Temple and Schur bounds for Fe₅ as a sulfide-bridged cubane with a dangling site

Sites 1, 2, 4 are Fe²⁺ (s = 2); sites 3, 5 are Fe³⁺ (s = 5/2). H = Σ J Sᵢ·Sⱼ over 7 bonds (model values, cm⁻¹):
J = 170 on 2–3, 4–5
J = 150 on 1–3, 1–4, 2–4, 3–4
J = 60 on 1–2
Bound E(S), the lowest energy of total spin S, and find the ground state's spin.

Bounds are rounded outwards (lower ones down, upper ones up), and the squared elements w and the terms of Schur's sum are rounded up. Errors and differences come from the printed numbers.

With S(…) summing spins, H is H₀ = 60 S₁·S₂ + 150 S(1,2)·S₃ + 150 S(1,2,3,5)·S₄ plus V = 20 S₂·S₃ + 20 S₄·S₅. If S(1,2), S(1,2,3) and S(1,2,3,5) have spins a, b and c, H₀ has Kambe's levels ε = −45 a(a+1) + 75 b(b+1) − 75 c(c+1) + 75 S(S+1) − 1466.25. Piece by piece,
  20 S₂·S₃ ≥ −20×2×(5/2 + 1) = −140
  20 S₄·S₅ ≥ −20×2×(5/2 + 1) = −140
So V ≥ −140 − 140 = −280.

By Weyl, a sector's nth level is at least its nth ε − 280; ρ is this bound for n = 2. Its first Kambe state has ⟨H⟩ = η ≥ E, where each bond of V adds J × projection factors × the dot product of the groups it joins. V's squared elements w to other states follow from 6j symbols, and only nonzero ones are listed. Temple gives E ≥ η − Σw/(ρ − η) if η < ρ. The Schur complement gives E ≥ L if L < ρ and Σ w/(ε − 280 − L) ≤ η − L.

S = 2, 75 multiplets: (a, b, c) = (4, 3/2, 4) at ε = −3135, (3, 3/2, 4) at −2775, (4, 5/2, 4) at −2760, (4, 3/2, 3) at −2535, …
  η = −3135 + 20×(1/2)×(−25/2) + 20×(5/8)×(−10) = −3385, and ρ = −3055.
  To (3, 3/2, 4) at −2775: w = 20²×135/112 < 482.2
  To (4, 3/2, 3) at −2535: w = 20²×135/112 < 482.2
  Temple: E ≥ −3385 − 964.4/330 ≥ −3387.93.
  Schur: L = −3387.3 works, as 482.2/332.3 + 482.2/572.3 ≤ 1.452 + 0.843 = 2.295 ≤ 2.3.

S = 3, 85 multiplets: (a, b, c) = (4, 5/2, 5) at ε = −3060, (3, 5/2, 5) at −2700, (4, 3/2, 4) at −2685, (4, 7/2, 5) at −2535, …
  η = −3060 + 20×(1/2)×(−10) + 20×(1/2)×(−12) = −3280, and ρ = −2980.
  To (3, 5/2, 5) at −2700: w = 20²×20/7 < 1143
  To (4, 5/2, 4) at −2310: w = 20²×11/6 < 733.4
  Temple: E ≥ −3280 − 1876.4/300 ≥ −3286.26.
  Schur: L = −3284.81 works, as 1143/304.81 + 733.4/694.81 ≤ 3.75 + 1.056 = 4.806 ≤ 4.81.

Diagonalization certifies −3386.96204 ≤ E(2) ≤ −3386.96203. Errors from that upper end, relative to η − E ≈ −3385 + 3386.96203 = 1.96203, with Schur and Ritz keeping the lowest Kambe states exactly:
  Weyl: ≥ −3415 (1429%)
  Temple: ≥ −3387.93 (49%)
  1 state: ≥ −3387.3 (17%), ≤ −3385 (100%)
  2 to 3 states: ≥ −3387.051 (4.5%), ≤ −3386.20 (39%)
  5 states: ≥ −3386.96260 (0.029%), ≤ −3386.9567 (0.27%)
  9 states: ≥ −3386.96260 (0.029%), ≤ −3386.9568 (0.27%)
  16 states: ≥ −3386.96204 (<0.01%), ≤ −3386.96200 (<0.01%)
Second-order perturbation theory, −3385 − 482.2/360 − 482.2/600 ≈ −3387.14, is too low by 9.1% of η − E.

For other spins Weyl gives E(1) ≥ −3115 from (4, 3/2, 3), E(4) ≥ −3115 from (4, 7/2, 6), E(0) ≥ −2815 from (4, 3/2, 2), and no less for the rest. So S = 2 is lowest, by between −3284.81 + 3386.96203 = 102.15203 and −3280 + 3386.96204 = 106.96204 cm⁻¹.